Barta bounds for the 3dδ level of CaH²⁰⁺ at R = 0.6

An electron in ℝ³ has H = −½Δ − 20/r_A − 1/r_B in atomic units, with A and B fixed 0.6 apart. With ξ = (r_A+r_B)/0.6 and η = (r_B−r_A)/0.6, 3dδ is ρ²e^(2iφ)f(ξ)g(η), in cylindrical ρ and φ, where f has no node and g has no node. We enclose its energy E without any integral.

Bounds are rounded outwards (lower ones down, upper ones up). Gaps come from the printed bounds.

The atomic ψ = ρ²e^(2iφ)exp(−(20/3)r_A) has Hψ/ψ = −200/9 − 1/r_B, which has no floor. With both cusps, ρ²e^(2iφ)exp(−(20/3)r_A − (1/3)r_B) has Hψ/ψ = −401/18 − (20/9)cos θ, where AB subtends θ at the electron, so −49/2 ≤ E ≤ −361/18.

For E = −(50/9)p², 2r_Ar_B(H−E) acts on fg as the sum of
X = −(ξ²−1)∂² − 6ξ∂ + p²(ξ²−1) − 12.6ξ and Y = −(1−η²)∂² + 6η∂ + p²(1−η²) − 11.4η.
X's lowest eigenvalue α and Y's lowest β grow with p and cancel at 3dδ, so α + β ≥ 0 at some p proves E ≥ −(50/9)p². By Barta's inequality they lie within the ranges of Xf/f and Yg/g for positive trial functions.

From below, take p = 2.07, t = (ξ−1)/(ξ+1) in [0,1), and f = (ξ+1)^(0.05) e^(−2.07ξ)h(t). Then Xf/f has the term (4.14×3.05 − 12.6)ξ ≥ 0.027, and the rest is −0.357 − 0.1025t − [t(1−t)²h″ + (3 − 10.18t − 1.1t²)h′]/h. Put h = exp(∫v dt) with v = 0.01. That makes the rest
−0.387 − 0.0008t + 0.0112t² − 0.0001t³,
whose turning and end values are −0.3870 at t = 0, −0.3870 at 0.04 and −0.3767 at 1. Adding the ξ term's 0.027, α ≥ −0.361.
Put g = exp(∫v dη) with v = 1.91 + 0.09η. Then Yg/g = 4.2849 − 11.4η − 4.2849η² − (1−η²)(3.7381 + 0.3438η + 0.0081η²) + 6η(1.91 + 0.09η)
= 0.5468 − 0.2838η − 0.0149η² + 0.3438η³ + 0.0081η⁴,
whose turning and end values are 0.4800 at η = −1, 0.6426 at −0.51, 0.4440 at 0.53 and 0.6000 at 1. So β ≥ 0.444, α + β ≥ 0.083, and E ≥ −(50/9)(2.07)² ≥ −23.81. Here and below, coefficients are shown rounded, but each step and value uses the exact ones.

From above, take p = 2.055, and f = (ξ+1)^(0.06) e^(−2.055ξ)h(t). Then Xf/f has the term (4.11×3.06 − 12.6)ξ ≤ −0.0234, and the rest is −0.4266 − 0.1236t − [t(1−t)²h″ + (3 − 10.1t − 1.12t²)h′]/h. Put h = exp(∫v dt) with v = 0.01. That makes the rest
−0.4566 − 0.0227t + 0.0114t² − 0.0001t³,
which runs from −0.4566 at t = 0 to −0.4680 at 1. Adding the ξ term's −0.0234, α ≤ −0.480.
Put g = exp(∫v dη) with v = 1.94 + 0.03η. Then Yg/g = 4.2230 − 11.4η − 4.2230η² − (1−η²)(3.7936 + 0.1164η + 0.0009η²) + 6η(1.94 + 0.03η)
= 0.4294 + 0.1236η − 0.2503η² + 0.1164η³ + 0.0009η⁴,
whose turning and end values are −0.0600 at η = −1, 0.4472 at 0.32 and 0.4200 at 1. So β ≤ 0.448, α + β ≤ −0.032, and E ≤ −(50/9)(2.055)² ≤ −23.46.

At p = 2.07, α's floor −0.361 becomes −0.44 without the coefficient 0.01. At p = 2.07, β's floor 0.444 becomes −10.86 without the coefficient 1.91 and −0.06 without the coefficient 0.09. Without (ξ+1)^(0.05), Xf/f would fall like −0.18ξ and give no bound.

Tuning p and the polynomials in the two exponents, of the listed degrees in t and η, gives these bounds on E. It starts from a fit to the finite-difference results below. The slack is how far the floors lie under α and β at the true p.
degrees | lower | upper | gap/(−E) | slack under α, β | time
0, 0 | −65.2 | −8.5 | 241% | 0.09, 12 | 3 ms
0, 1 | −24.6 | −23.4 | 5.1% | 0.09, 0.4 | 20 ms
1, 2 | −23.625 | −23.559 | 0.28% | 0.0002, 0.03 | 50 ms
1, 3 | −23.584 | −23.569 | 0.064% | 0.0002, 0.005 | 50 ms
2, 4 | −23.57512 | −23.57411 | 0.0043% | 2×10⁻⁶, 0.0004 | 60 ms
3, 6 | −23.574408 | −23.574392 | 6.8×10⁻⁵% | <10⁻⁶, 6×10⁻⁶ | 70 ms

Finite differences, uncertified, give E ≈ −23.5744 and α = −β ≈ −0.4496. At degree 2, the best Yg/g touches its floor at −1.00 (weight 0.07) and 0.54 (weight 0.93), the weights being the Lagrange multipliers of the search for the highest floor. As a distribution these have ⟨η⟩ = 0.43 and ⟨η²⟩ = 0.34, against the true 0.46 and 0.29.